Quantum bond vibrations in an acyclic C₁₄H₁₆²⁻ skeleton

In a Su–Schrieffer–Heeger model without Coulomb terms, 16 π electrons in all, each of spin ½, move on 14 carbon atoms, bonded along 1–2–3–4–5–6–7–8–9–10–11–12, 9–13–14. The one-electron matrix h has −t on each of the 13 bonds, and each t is the coordinate of its own untruncated oscillator, with the potential (t − 1)²/κ and the quantum ω. In units of an unstrained bond's hopping, κ = 1 and ω = 0.05. Enclose the ground energy E, counted from the free oscillators' zero-point energy.

Bounds are rounded outwards (lower ones down, upper ones up), and both terms of a bond's energy are rounded so as to lower it. The tables' gaps come from the printed numbers.

At t = 1, det(x + h) = (x − 1)(x + 1)(x¹² − 12x¹⁰ + 53x⁸ − 105x⁶ + 89x⁴ − 23x² + 1). The occupied Hückel levels are −2.075, −1.842, −1.506, −1.280, −1.000, −0.583, −0.233, 0.233, which before rounding give −16.573. A Lewis structure that doubles 1–2, 3–4, 5–6, 7–8, 9–10, 11–12, at t = 2, gives E ≤ −6·3 = −18.

At any geometry the electrons' energy is at least −tr|X| + 2μ, with X = h − μ, and tr|X| ≤ tr(A + XA⁻¹X)/2 for every matrix A > 0. That is quadratic in the t's, so H lies above a set of softened harmonic oscillators. For μ = 0 and a diagonal A, each atom adds −A/2. A bond gains −ct², with c the mean of 1/A on its two atoms, and its ground energy is −c/(1 − κc) + (ω/2)(√(1 − κc) − 1).
A = 2.4, as in McClelland's bound, gives E ≥ −14·1.2 − 13(0.7143 + 0.006) = −26.1639. Better, take A = 1.9 on the three atoms with one bond, 2.4 on the ten atoms with two bonds and 2.8 on the one atom with three bonds:
three bonds of type 1–2: c = 215/456, 1 − κc = 241/456, energy −0.8922 − 0.0069
seven bonds of type 2–2: c = 5/12, 1 − κc = 7/12, energy −0.7143 − 0.006
three bonds of type 2–3: c = 65/168, 1 − κc = 103/168, energy −0.6311 − 0.0055
So E ≥ −(3·1.9 + 10·2.4 + 1·2.8)/2 − 3·0.8991 − 7·0.7203 − 3·0.6366 = −25.8992.

From above, relaxing the bonds to t = 1 + κp, with p the bond order, moves the levels to −3.28, −2.97, −2.47, −2.20, −1.76, −1.15, −0.35, 0.35, at an elastic cost of 5.577. From the unrounded levels, that determinant gives E ≤ −22.086, and mixing in states with one phonon and one electron–hole pair gives E ≤ −22.118 (30 ms). The unrounded levels' HOMO–LUMO gap goes from 0.351 to 0.793. The tables give upper minus lower bound relative to the upper bound's gain over Hückel, here 5.545. The choice A = |X|, with μ at the Fermi level, makes the inequality exact at one geometry. At the relaxed one its diagonal is 1.72, 2.31, 2.02, 2.20, 2.08, 2.14, 2.15, 2.03, 2.45, 1.96, 2.32, 1.69, 2.26, 1.83. The first two rows are worked above, and the last bound is a separate certificate with a full matrix A.
A | E ≥ | gap
a number | −26.1639 | 73%
by number of bonds | −25.8992 | 68%
|X| with every t ≈ 1.64 | no bound: the oscillators are unstable | undefined
|X| at the relaxed geometry | no bound: the oscillators are unstable | undefined
optimized (0.3 s) | −22.274 | 2.8%

The optimized A leaves frequencies of 0.11, 0.17, 0.24, 0.34, 0.37, 0.43, 0.51, 0.59, 0.67, 0.71, 0.72, 0.74, 0.76 times ω. Against the determinant it loses 0.188, 11% of that in the potential's minimum and 89% in zero-point energy, while the phonon admixture gains 0.032. Uncertified:
bonds | Hückel p | relaxed t | mean t in the lower bound
1–2 | 0.79 | 1.84 | 1.83
2–3 | 0.56 | 1.50 | 1.50
3–4 | 0.63 | 1.63 | 1.63
4–5 | 0.65 | 1.68 | 1.65
5–6 | 0.57 | 1.51 | 1.54
6–7 | 0.67 | 1.74 | 1.68
7–8 | 0.58 | 1.51 | 1.56
8–9 | 0.61 | 1.66 | 1.61
9–10 | 0.53 | 1.56 | 1.55
9–13 | 0.44 | 1.33 | 1.36
10–11 | 0.60 | 1.54 | 1.54
11–12 | 0.76 | 1.82 | 1.80
13–14 | 0.88 | 1.94 | 1.91

one change | range of relaxed t | E ≥, relaxed A | E ≥, optimized A | E ≤ | gap
ω = 0.03 | as above | unstable | −22.207 | −22.105 | 1.8%
ω = 0.3 | as above | unstable | −23.003 | −22.248 | 13%
ω = 0.5 | as above | unstable | −23.508 | −22.331 | 20%
ω = 1 | as above | unstable | −24.632 | −22.493 | 36%
κ = 0.1 | 1.04 to 1.09 | −17.142 | −17.142 | −17.123 | 3.5%
κ = 0.2 | 1.08 to 1.18 | −17.710 | −17.710 | −17.674 | 3.3%
κ = 0.3 | 1.12 to 1.27 | −18.279 | −18.277 | −18.226 | 3.1%
κ = 1.2 | 1.38 to 2.13 | unstable | −23.442 | −23.239 | 3.0%
κ = 1.5 | 1.44 to 2.43 | unstable | −25.232 | −24.928 | 3.6%